Young-diagram inequalities for an SU(3) strip with three sites and three squares per cell

For each n ∈ ℤ, the sites aₙ, bₙ and cₙ have three states (colours), P swaps two sites, and

H = Σₙ [P(aₙ, bₙ) + P(aₙ, aₙ₊₁) + P(bₙ, bₙ₊₁) + P(bₙ, cₙ) + P(cₙ, aₙ₊₁)].

Bound the ground-state energy per cell, e, in exact rationals.

Bounds and percentage ranges are rounded outwards (lower ends down, upper ends up), but values after ≈ are rounded to the nearest. The gap and percentages come from the printed bounds.

Averaged over n, let x = ⟨P(aₙ, bₙ)⟩, y = ⟨P(aₙ, aₙ₊₁) + P(bₙ, bₙ₊₁)⟩/2 and z = ⟨P(bₙ, cₙ) + P(cₙ, aₙ₊₁)⟩/2, so that e = x + 2y + 2z. A block here is two groups of sites, with one coupling inside each and one between them. The sum P(A) of all swaps in a group equals Σ(column − row) over the boxes of its Young diagram, which has at most three rows and is written by row lengths. The swaps across are P(A; B) = P(A ∪ B) − P(A) − P(B), and α⊗β → γ gives the diagrams of A, B and A ∪ B. A block's lowest level, averaged over its images under the lattice's symmetries, is a linear inequality on the means, and a linear program combines these.

Single bonds give x ≥ −1, y ≥ −1 and z ≥ −1, so e ≥ −1 − 2 − 2 = −5. Such blocks of three gain nothing in x, y and z alone.

Blocks of four sites:
- P(a₁, b₂; b₁, a₂) is least for [11]⊗[2] → [211], at −2 + 1 − 1 = −2, tied with [2]⊗[11] → [211] and [2]⊗[2] → [22], so x + y ≥ −1 (the last optimum had −2).
- P(a₁, c₁; b₁, a₂) is least for [11]⊗[2] → [211], at −2 + 1 − 1 = −2, tied with [2]⊗[11] → [211] and [2]⊗[2] → [22], so x + y + 2z ≥ −2 (was −4).
- P(a₁, c₁, a₃; a₂) is least for [21]⊗[1] → [211], at −2 − 0 = −2, so 2y + z ≥ −2 (was −3).
Then e = (1/4)(x + y) + (3/4)(x + y + 2z) + (1/2)(2y + z) ≥ −1/4 − 3/2 − 1 = −11/4 = −2.75. An optimal point is x = −1/4, y = −3/4, z = −1/2.

Blocks of five sites:
- P(a₁, c₁, b₂, a₃; a₂) is least for [22]⊗[1] → [221], at −2 − 0 = −2, tied with [31]⊗[1] → [311], so x + 2y + z ≥ −2 (was −9/4).
Then e = (2/3)(x + y + 2z) + (1/3)(x + 2y + z) + (1/3)(2y + z) ≥ −4/3 − 2/3 − 2/3 = −8/3 ≈ −2.6667. An optimal point is x = 0, y = −2/3, z = −2/3. Such blocks of six gain nothing in x, y and z alone.

All two-group blocks of up to six among seven consecutive sites (ordered a₁, b₁, c₁, a₂, …), with 12 unknowns, give e ≥ −2.6566 from 10 inequalities, a separate certificate that is not printed.

From above, take products of antisymmetrized blocks. A swap is −1 inside one, and between blocks its mean is the chance of equal colours. Periods of 1, 2, 3 and 4 cells were searched.
- Single sites, repeated every two cells: give colour 1 to a₁, c₁, b₂ and colour 2 to b₁, a₂, c₂. Then x = 0, y = 0 and z = 0, so e ≤ 0.
- Pairs, repeated every two cells: antisymmetrize a₁b₁ in colours {1, 2}, c₁a₂ in colours {1, 3} and b₂c₂ in colours {2, 3}. Then x = (−1 + 1/4)/2 = −3/8, y = 1/4 and z = (2×1/4 − 2×1)/4 = −3/8, so e ≤ −5/8 = −0.625.
- Up to three sites, repeated every cell: antisymmetrize a₁b₁c₁ in a singlet. Then x = −1, y = 1/3 and z = (−1 + 1/3)/2 = −1/3, so e ≤ −1.

Numerically, weighted clusters of 9 sites certify e ≥ −2.241 (0.6 s for the best cluster tried), and a matrix-product state of bond dimension 32 certifies e ≤ −1.878 (6 s). The gap between the rational bounds −2.6566 (from all two-group blocks) and −1 is 1.66, about 47% of the best upper bound's depth below the infinite-temperature energy of 5/3. By the numerical bounds, the rational lower bound's own error is 25 to 47% of that gap.

The matrix-product state has x = −0.3806, y = −0.2601 and z = −0.4890 (uncertified). Its excess over −8/3, which includes its own error, is the sum of each inequality's slack times its multiplier:

inequality | slack | multiplier | product
x + y + 2z ≥ −2 | 0.3813 | 2/3 | 0.2542
x + 2y + z ≥ −2 | 0.6102 | 1/3 | 0.2034
2y + z ≥ −2 | 0.9908 | 1/3 | 0.3303

These products, from the rounded means, add up to 0.7879.

With coupling J on the z bonds, e = x + 2y + 2Jz. Leaving out the uncoupled pairs, the inequalities above give:

J | optimal x, y, z | e ≥
0 to 1/2 | 0, −1, 0 | −2
1/2 to 5/4 | 0, −2/3, −2/3 | −4/3 − (4/3)J
5/4 to 4 | 1/2, −1/2, −1 | −1/2 − 2J